Cutting a C₂₂H₁₆ non-Kekulé diradical with four hexagons into fragments: lower bounds in the Hubbard model

The molecule is C₂₂H₁₆, with the SMILES [CH2]c1cccc([CH]c2c3ccccc3cc3ccccc23)c1. Its 22 carbons, numbered in that order, have one π orbital each, and the 25 bonds are 1–2–…–21, 2–22, 6–22, 8–21, 9–14 and 16–21. The Hamiltonian is H = −t Σ hᵢⱼ + U Σ nᵢ↑nᵢ↓, where hᵢⱼ = Σσ (c†ᵢσ cⱼσ + h.c.) hops along a bond. Here t = 1 and U = 4, so energies are in units of t.

We bound E₀, the lowest energy of this finite lattice model with 22 π electrons, using interacting pieces of at most six atoms.

Bounds are rounded outwards (lower ones down, upper ones up), unless marked “about”. Gaps and percentages come from the printed numbers.

From above, the best determinant found, with Sᶻ = 1, gives −11.533 and a matrix-product state of bond dimension 300 gives E₀ ≤ −13.881, with a hopping energy of −23.7. For a lower bound, put xᵢ = nᵢ − 1 and qᵢ = xᵢ²/2. Since Σxᵢ = 0, the on-site terms equal 4Σqᵢ. If H is cut into pieces, E₀ is at least the sum of their lowest eigenvalues, each taken over all electron numbers N and spins S (Anderson's bound).

Start with the bonds. Each term is shared equally among those of the 25 pieces that contain it. Like pieces share a row.

piece | how many | N, S | energy ≥
−h₁₂ + 4q₁ + (4/3)q₂ | 1 | 2, 0 | −1.0704
−h₂₃ + (4/3)q₂ + 2q₃ | 12 | 2, 0 | −1.3334
−h₃₄ + 2(q₃ + q₄) | 8 | 2, 0 | −1.2361
−h₈₉ + (4/3)(q₈ + q₉) | 4 | 2, 0 | −1.4416

So E₀ ≥ −1.0704 − 12×1.3334 − 8×1.2361 − 4×1.4416 = −32.7264. The pieces' ground states disagree: ⟨q₂⟩ is 0.111 in {1, 2} but 0.154 in {2, 22} (the symmetry-averaged trial state has 0.127). Moving a little of a term to the piece where it contributes the higher energy raises the sum.

The next table tunes the shares, then adds a free-electron piece that spans the whole graph (its minimum is −Σ|one-electron levels|), and then lets overlapping pieces trade terms Sᵢ·Sⱼ, xᵢxⱼ and longer hops that cancel in the sum. A piece that lies inside a larger one is dropped. A linking piece is a bond that those rings miss, with its neighbours if that makes at most six.

pieces | how many | atoms in each | equal | tuned | free piece | trades | gap/hopping energy | seconds
bonds | 25 | 2 | −32.73 | −32.63 | −24.71 | −24.71 | 46% | 3.4
stars (an atom and its neighbours) | 21 | 3–4 | −19.58 | −16.99 | −16.99 | −16.80 | 12% | 6.1
connected triples | 35 | 3 | −21.47 | −19.59 | −19.16 | −19.11 | 22% | 12
hexagons with linking pieces | 7 | 4–6 | −17.51 | −16.43 | −16.42 | −16.12 | 9.4% | 15
connected sets of four | 55 | 4 | −21.21 | −16.57 | −16.57 | −15.93 | 8.6% | 40
bonds with all their neighbours | 24 | 4–6 | −19.04 | −16.05 | −16.05 | −15.44 | 6.6% | 36

For the bonds with all their neighbours, the three steps remove 58%, 0% and 12% of the equal shares' gap. The connected sets of four end above the hexagons with linking pieces, although the latter have up to six atoms. Without the free piece, the tuned bonds do worse than simply dropping U, which gives about −29.51.

Here is a whole certificate on the hexagons with linking pieces, with the shares from the column “tuned” rounded. Copies are images under the symmetry (9↔21, 10↔20, 11↔19, 12↔18, 13↔17, 14↔16). A piece's slack is its mean in the symmetry-averaged trial state less its bound.

piece | copies | N, S | energy ≥ | slack
−h₁₂ − 0.6h₂₃ − 0.7h₂,₂₂ + 4q₁ + 3.8q₂ − 0.1q₃ + 0.8q₂₂ | 1 | 4, 1 | −1.442 | 0.132
−0.4(h₂₃ + h₅₆) − 0.3h₂,₂₂ − (h₃₄ + h₄₅) − 0.2h₆,₂₂ + 0.2q₂ + 4.1q₃ + 4q₄ + 3.7q₅ + 0.1q₆ + 2.2q₂₂ | 1 | 6, 0 | −1.977 | 0.203
−0.6h₅₆ − 0.9h₆₇ − 0.8h₆,₂₂ − 0.1h₇₈ + 0.3q₅ + 4q₆ + 2.1q₇ − 0.1q₈ + q₂₂ | 1 | 4, 1 or 6, 1 | −1.564 | 0.267
−0.1h₆₇ − 0.9h₇₈ − (h₈₉ + h₈,₂₁) − 0.1q₆ + 1.9q₇ + 4.2q₈ + 0.6(q₉ + q₂₁) | 1 | 4, 1 or 6, 1 | −2.210 | 0.523
−0.3(h₉,₁₄ + h₁₆,₂₁) − (h₁₄,₁₅ + h₁₅,₁₆) − 0.1q₈ + 0.5(q₉ + q₂₁) + 1.8(q₁₄ + q₁₆) + 4q₁₅ | 1 | 5, 1/2 or 7, 1/2 | −1.936 | 0.565
−(h₉,₁₀ + h₁₀,₁₁ + h₁₁,₁₂ + h₁₂,₁₃ + h₁₃,₁₄) − 0.7h₉,₁₄ + 2.9q₉ + 4(q₁₀ + q₁₁ + q₁₂ + q₁₃) + 2.2q₁₄ | 2 | 6, 0 | −3.718 | 0.496

So E₀ ≥ −1.442 − 1.977 − 1.564 − 2.210 − 1.936 − 2×3.718 = −16.565. The slacks of all copies add up to 2.682, which is this certificate's gap up to rounding, and 37% of that lies in the piece on {9, 10, 11, 12, 13, 14} and its image. The best entry in the table of all the cuts gives −15.44 ≤ E₀ ≤ −13.881.